Quenched free energy of a disordered helix–coil chain

In this Zimm–Bragg model each unit of an infinite polymer is coil or helix. A step adds a unit, with weight u if coil or v if helix, times x unless it is the first unit of a helix. Steps are independently of type A with (u, v) = (3, 3) or B with (u, v) = (4, 1), equally likely, and x = 2 throughout. Bound γ = lim ⟨ln Z⟩/N = −βf per step.

Bounds are rounded outwards (lower ones down, upper ones up), as are the least and greatest ratios below. Gaps come from the printed numbers.

The state is the last unit, coil or helix. From the old state (row) to the new (column), the transfer matrices are A = [6 3; 6 6] and B = [8 1; 8 2].

By Jensen, averaging Z itself bounds γ from above: (1/2)A + (1/2)B = [7 2; 7 4] has the characteristic polynomial λ² − 11λ + 14 and top eigenvalue (11 + √65)/2 ≈ 9.5311, so γ ≤ 2.2546. Multiplying each type's matrix by some c > 0 only adds ⟨ln c⟩ to γ, but can improve this annealed bound (Morita). Annealing shifts the types' frequencies to 0.529 and 0.471, and c = (8, 9) counters that. It gives [120 33; 120 66]/2, with eigenvalue (93 + 3√521)/2 ≈ 80.7381, and subtracting (1/2) ln 8 + (1/2) ln 9 leaves γ ≤ 2.2529. Such weights on runs of 2, 3 and 4 steps give 2.2527825, 2.2527805 and 2.2527805. From below, ln Z is convex in the entries' logarithms, so each entry may be replaced by its geometric mean: [6.92820 1.73205; 6.92820 3.46410] has eigenvalue 9.0691, and γ ≥ 2.2048.

End the product of matrices with the column e = (3, 4), which doesn't change γ. A step M after the k steps W multiplies Z by a weighted mean of the ratios of WMe's components to We's, whatever came earlier. So the mean logarithms of the least and greatest ratio bound γ.
k = 0: Ae = (30, 42): 10 to 21/2; Be = (28, 32): 8 to 28/3. So (1/2) ln 10 + (1/2) ln 8 ≤ γ ≤ (1/2) ln(21/2) + (1/2) ln(28/3), or 2.191 ≤ γ ≤ 2.293.
k = 1: AAe = (306, 432): 51/5 to 72/7; ABe = (264, 360): 60/7 to 44/5; BAe = (282, 324): 141/14 to 81/8; BBe = (256, 288): 9 to 64/7. So (1/4) ln(51/5) + (1/4) ln(60/7) + (1/4) ln(141/14) + (1/4) ln 9 ≤ γ ≤ (1/4) ln(72/7) + (1/4) ln(44/5) + (1/4) ln(81/8) + (1/4) ln(64/7), or 2.244 ≤ γ ≤ 2.259.
k = 2: AAAe = (3132, 4428): 174/17 to 41/4; AABe = (2664, 3744): 26/3 to 148/17; ABAe = (2664, 3636): 111/11 to 101/10; ABBe = (2400, 3264): 136/15 to 100/11; BAAe = (2880, 3312): 480/47 to 92/9; BABe = (2472, 2832): 236/27 to 412/47; BBAe = (2580, 2904): 645/64 to 121/12; BBBe = (2336, 2624): 82/9 to 73/8. So 2.2516 ≤ γ ≤ 2.2536.
k = 3: AAAAe = (32076, 45360): 297/29 to 420/41; AAABe = (27216, 38448): 356/41 to 252/29; AABAe = (26892, 37800): 747/74 to 525/52; AABBe = (24192, 33984): 118/13 to 336/37; ABAAe = (27216, 37152): 378/37 to 10.218; ABABe = (23328, 31824): 884/101 to 324/37; ABBAe = (24192, 32904): 252/25 to 10.081; ABBBe = (21888, 29760): 155/17 to 228/25; BAAAe = (29484, 33912): 819/80 to 471/46; BAABe = (25056, 28800): 200/23 to 87/10; BABAe = (24948, 28584): 10.092 to 10.094; BABBe = (22464, 25728): 536/59 to 936/103; BBAAe = (26352, 29664): 10.213 to 10.215; BBABe = (22608, 25440): 8.760 to 8.763; BBBAe = (23544, 26448): 10.078 to 10.080; BBBBe = (21312, 23936): 374/41 to 666/73. The unrounded ratios give 2.25262 ≤ γ ≤ 2.25289.

Gaps are relative to the plain annealed bound's excess over the last row's midpoint, 0.0018.
k | sequences | γ ≥ | γ ≤ | gap | time
3 | 16 | 2.25262 | 2.25289 | 15% | <0.01 s
4 | 32 | 2.252758 | 2.252796 | 2.1% | <0.01 s
5 | 64 | 2.2527774 | 2.2527825 | 0.28% | <0.01 s
6 | 128 | 2.25278003 | 2.25278073 | 0.039% | <0.01 s

The periodic chain AB = [72 12; 96 18] grows at 2.2408 per step, below γ. Long pure stretches, with eigenvalues 6 + 3√2 and 5 + √17, give 2.2687, above γ.